A ground-state bootstrap for a spin-½ chain of period two with XIX, ZZZ and XZ terms

Each cell n ∈ ℤ has two spins ½, with Pauli matrices (Xₙ, Yₙ, Zₙ) and (X′ₙ, Y′ₙ, Z′ₙ), and

H = Σₙ [−XₙXₙ₊₁ + ZₙZ′ₙZₙ₊₁ − 2 XₙZ′ₙ].

Without a trial state, bound ⟨XₙXₙ₊₁⟩ and the energy per cell, e, in every translation-invariant ground state.

Bounds are rounded outwards (lower ones down, upper ones up). Widths and percentages come from the printed bounds.

A ground state is stationary and no local operator A can lower its energy, so ⟨[H, A]⟩ = 0 and ⟨A†[H, A]⟩ ≥ 0. For example,

[H, Xₙ] = 2i(Zₙ₋₁Z′ₙ₋₁Yₙ + YₙZ′ₙZₙ₊₁),
[H, Zₙ] = 2i(2YₙZ′ₙ + Xₙ₋₁Yₙ + YₙXₙ₊₁),
[H, X′ₙ] = 2i(−2XₙY′ₙ + ZₙY′ₙZₙ₊₁),
[H, Z′ₙ] = 0.

A semidefinite program over locally translation-invariant density matrices on five spins (ordered 1, 1′, 2, …) gives only ⟨XₙXₙ₊₁⟩ ≥ −1. Each line adds one equation, or the real part of one inequality, rescaled and with its strings translated to the origin. It was picked for its gain and brevity, from up to 12 violated ones tried at that step. Its value at the previous optimum and the program's new bound follow. Any last steps that gained almost nothing are left out.
- A = Z₁X′₁: ⟨2X₁X₂ − Z₁Z′₁Z₂⟩ ≥ 0 (was −2.00), and now ⟨XₙXₙ₊₁⟩ ≥ −0.448.
- A = X′₁ + iX₁Y′₁: ⟨2X₁Z′₁ − Z₁Z′₁Z₂⟩ ≥ 2 (was 0.89), and now ⟨XₙXₙ₊₁⟩ ≥ −0.334.
- A = Y₁X′₁ − Z₁Y′₁: ⟨Z′₁X₂ + 2X₁X₂ + X₁Z′₂ − Z₁Z′₁Z₂⟩ ≥ 0 (was −0.67), and now ⟨XₙXₙ₊₁⟩ ≥ −0.236.
- A = Y₁ + 2iZ₁Z′₁: ⟨5X₁Z′₁ − 2Z′₁X₂ + 5X₁X₂ − 2X₁Z′₂ − Z₁Z′₁Z₂⟩ ≥ 4 (was 3.17), and now ⟨XₙXₙ₊₁⟩ ≥ −0.167.

Starting afresh from ⟨XₙXₙ₊₁⟩ ≤ 1:
- A = X′₁ + 2iX₁Y′₁: ⟨10X₁Z′₁ − 5Z₁Z′₁Z₂⟩ ≥ 8 (was 0.00), and still ⟨XₙXₙ₊₁⟩ ≤ 1.
- A = Z₁Y₂: ⟨Z′₁X₂ − 2Y₁Z′₁Y₂ + 2Z₁Z₂Z′₂ − X₁Y₂Y₃ + Z₁Z₂X₃ + Z₁X₂Z′₂Z₃⟩ = 0 (was 0.86), and now ⟨XₙXₙ₊₁⟩ ≤ 0.989.
- A = X′₁ + iX₁Y′₁: ⟨2X₁Z′₁ − Z₁Z′₁Z₂⟩ ≥ 2 (was 1.60), and now ⟨XₙXₙ₊₁⟩ ≤ 0.983.

Starting afresh from e ≤ 3.098:
- A = Z₂ + 2iZ′₁Y₂: ⟨7X₁Z′₁ + 5X₁X₂ + 4Z′₁Z′₂ + 2Z′₁X₃ − 4Z₁Z′₁Z₂⟩ ≥ 0 (was −18.32), and now e ≤ 1.042.
- A = X′₁ + iX₁Y′₁: ⟨2X₁Z′₁ − Z₁Z′₁Z₂⟩ ≥ 2 (was −1.72), and now e ≤ −0.999.
- A = Y₁X′₁ − Z₁Y′₁: ⟨Z′₁X₂ + 2X₁X₂ + X₁Z′₂ − Z₁Z′₁Z₂⟩ ≥ 0 (was −4.00), and now e ≤ −1.764.

The state may be averaged over complex conjugation and over the Pauli strings that commute with H, which settles many equations. With the remaining ones that fit the window (for single strings A within it), and the inequalities of all A on k adjacent spins, the bounds are as follows. Widths are those of e, relative to the estimate |e| ≈ 3.08357 from the trial state below.

spins | k | equations | ⟨XₙXₙ₊₁⟩ | e | width / |e| | time
3 | 1 | 0 | −1 to 1 | −3.237 to 0.001 | 105% | 0.04 s
4 | 1 | 0 | −1 to 1 | −3.237 to 0.001 | 105% | 0.04 s
5 | 3 | 2 | −0.002 to 0.981 | −3.098 to −2.066 | 33% | 0.2 s
6 | 3 | 4 | 0.021 to 0.981 | −3.098 to −2.082 | 33% | 0.3 s
7 | 4 | 24 | 0.307 to 0.975 | −3.0862 to −2.401 | 22% | 2 s

A matrix-product state of bond dimension 16 has ⟨XₙXₙ₊₁⟩ = 0.9719 and proves e ≤ −3.08357. On seven spins:

conditions | ⟨XₙXₙ₊₁⟩
equations only | −1 to 1
equations, k = 1 | −0.854 to 1
equations, k = 2 | −0.109 to 0.976
equations, k = 3 | 0.086 to 0.975
equations, k = 4 | 0.307 to 0.975
e ≤ −3.08357 only | 0.957 to 0.980
equations, k = 4, e ≤ −3.08357 | 0.9668 to 0.9721

The interval from commutators, of width 0.668, is 29 times wider than the one from the trial energy, of width 0.023. On seven spins positivity alone gives e ≥ −3.0862, and commutators add nothing to these digits. Without a trial state, the best bounds are 0.307 ≤ ⟨XₙXₙ₊₁⟩ ≤ 0.975 and −3.0862 ≤ e ≤ −2.401. They come from the first table's row for seven spins. The programs' certificates are not printed.